A wire network of six cells at flux 1/6 per square

· · · 1 ·
· · 2 2 3
2 2 2 · 4
5 5 5 · ·
· 6 · · ·

Equal digits mark the unit squares of one cell, and thin wires follow the cells' outlines. With f = 1/6 flux quanta per square, bound the lowest eigenvalue λ of (−i d/ds − a)², where a is the vector potential along a wire and junctions are Kirchhoff. In a superconductor, λ sets the Little–Parks shift of Tc.

Bounds are rounded outwards (lower ones down, upper ones up). Percentages come from the printed bounds.

From the picture's lower left corner, the junctions are at A(3, 4), B(4, 4), C(4, 3), D(5, 3), E(0, 2), F(3, 2), G(1, 1), H(2, 1). A ring of length P whose flux is δ from an integer costs at least (2πδ/P)². Share out each wire's kinetic energy among rings:

cells enclosed | wires | P | flux | level | share | share×level ≥
1 | AB AB′ | 4 | 1/6 | π²/144 | 1/2 | 0.0342
4 | CD CD′ | 4 | 1/6 | π²/144 | 1/2 | 0.0342
5 | EF EG FH GH | 8 | 1/2 | π²/64 | 1/4 | 0.0385
6 | GH GH′ | 4 | 1/6 | π²/144 | 1/4 | 0.0171
3, 4 | BC BD CD′ | 6 | 1/3 | π²/81 | 1/4 | 0.0304
1, 2, 5 | AB′ AE BC CF EG FH GH | 16 | 3/2 | π²/256 | 1/4 | 0.0096
2, 5, 6 | AB AE BC CF EG FH GH′ | 16 | 3/2 | π²/256 | 1/2 | 0.0192
1, 2, 3, 4 | AB′ AE BD CD′ CF EF | 18 | 4/3 | π²/729 | 1/4 | 0.0033

No wire's shares may exceed 1 in all, and each wire collects share×level from every ring through it. The phase θ is for later.

wire | cells beside it | ℓ | θ = 2πf∫x dy | share used | cost per probability
AB | 1, 2 | 1 | 0 | 1 | 0.0342 + 0.0192 = 0.0534
AB′ | 1 | 3 | −π/3 | 1 | 0.0342 + 0.0096 + 0.0033 = 0.0471
AE | 2 | 5 | −2π/3 | 1 | 0.0096 + 0.0192 + 0.0033 = 0.0321
BC | 2, 3 | 1 | −4π/3 | 1 | 0.0304 + 0.0096 + 0.0192 = 0.0592
BD | 3 | 2 | −5π/3 | 1/2 | 0.0304 + 0.0033 = 0.0337
CD | 3, 4 | 1 | 0 | 1/2 | 0.0342
CD′ | 4 | 3 | π/3 | 1 | 0.0342 + 0.0304 + 0.0033 = 0.0679
CF | 2 | 2 | −π | 1 | 0.0096 + 0.0192 + 0.0033 = 0.0321
EF | 2, 5 | 3 | 0 | 1/2 | 0.0385 + 0.0033 = 0.0418
EG | 5 | 2 | 0 | 1 | 0.0385 + 0.0096 + 0.0192 = 0.0673
FH | 5 | 2 | −π | 1 | 0.0385 + 0.0096 + 0.0192 = 0.0673
GH | 5, 6 | 1 | 0 | 3/4 | 0.0385 + 0.0171 + 0.0096 = 0.0652
GH′ | 6 | 3 | π/3 | 3/4 | 0.0171 + 0.0192 = 0.0363

The cheapest wire bounds the whole, so λ ≥ 0.0321, set by AE and CF. From above, London's trial state has constant modulus. If its phase winds (0, 1, 0, 0, 1, 0) times around the cells, its loop currents 2πj obey Kirchhoff's equations, with lengths as resistances and winding − flux as the source:

4j₁ − j₂ = −1/6
−j₁ + 12j₂ − j₃ − 3j₅ = 1 − 5/6
−j₂ + 4j₃ − j₄ = −1/6
−j₃ + 4j₄ = −1/6
−3j₂ + 8j₅ − j₆ = 1 − 1/2
−j₅ + 4j₆ = −1/6

Thus j ≈ (−0.03569, 0.02392, −0.04918, −0.05396, 0.06840, −0.02457), and Σj×(right side) ≈ 0.06542. Times 4π², over the total length 29, this gives λ ≤ 0.08906. The windings (0, 1, 0, 0, 0, 0) give the next-lowest value, 0.09825.

Solving on each wire gives an exact count. The levels below k² number Σ⌊kℓ/π⌋ plus the negative pivots of the Hermitian matrix with diagonal Σ cot kℓ and off-diagonals −Σexp(iθ)/sin kℓ.

Here every kℓ is below π, so only the pivots count.

k | pivots, A to H | count
0.271 | 4.76, 5.40, 7.22, 1.92, 2.09, 0.827, 0.176, 0.019 | 0
0.2711 | 4.76, 5.40, 7.22, 1.91, 2.09, 0.820, 0.128, −0.537 | 1

The count gives 0.073441 ≤ λ ≤ 0.073496. The rings reach 44% of that upper bound, and London's exceeds it by 21%.

The three methods at this and other fields:

flux f | rings' bound, best shares | λ | London's bound | windings
1/20 | 0.0133 | 0.0234 to 0.0235 | 0.0241 | (0, 0, 0, 0, 0, 0)
1/10 | 0.0253 | 0.0438 to 0.0439 | 0.0476 | (0, 1, 0, 0, 0, 0)
1/6 | 0.0335 | 0.073441 to 0.073496 | 0.0891 | (0, 1, 0, 0, 1, 0)
1/5 | 0.0291 | 0.0738 to 0.0739 | 0.0851 | (0, 1, 0, 0, 1, 0)
3/10 | 0.0261 | 0.0852 to 0.0853 | 0.158 | (0, 2, 0, 0, 1, 0)
2/5 | 0.0296 | 0.108 to 0.109 | 0.271 | (0, 2, 1, 0, 1, 0)
1/2 | 0.0593 | 0.129 to 0.130 | 0.334 | (0, 3, 0, 1, 1, 1)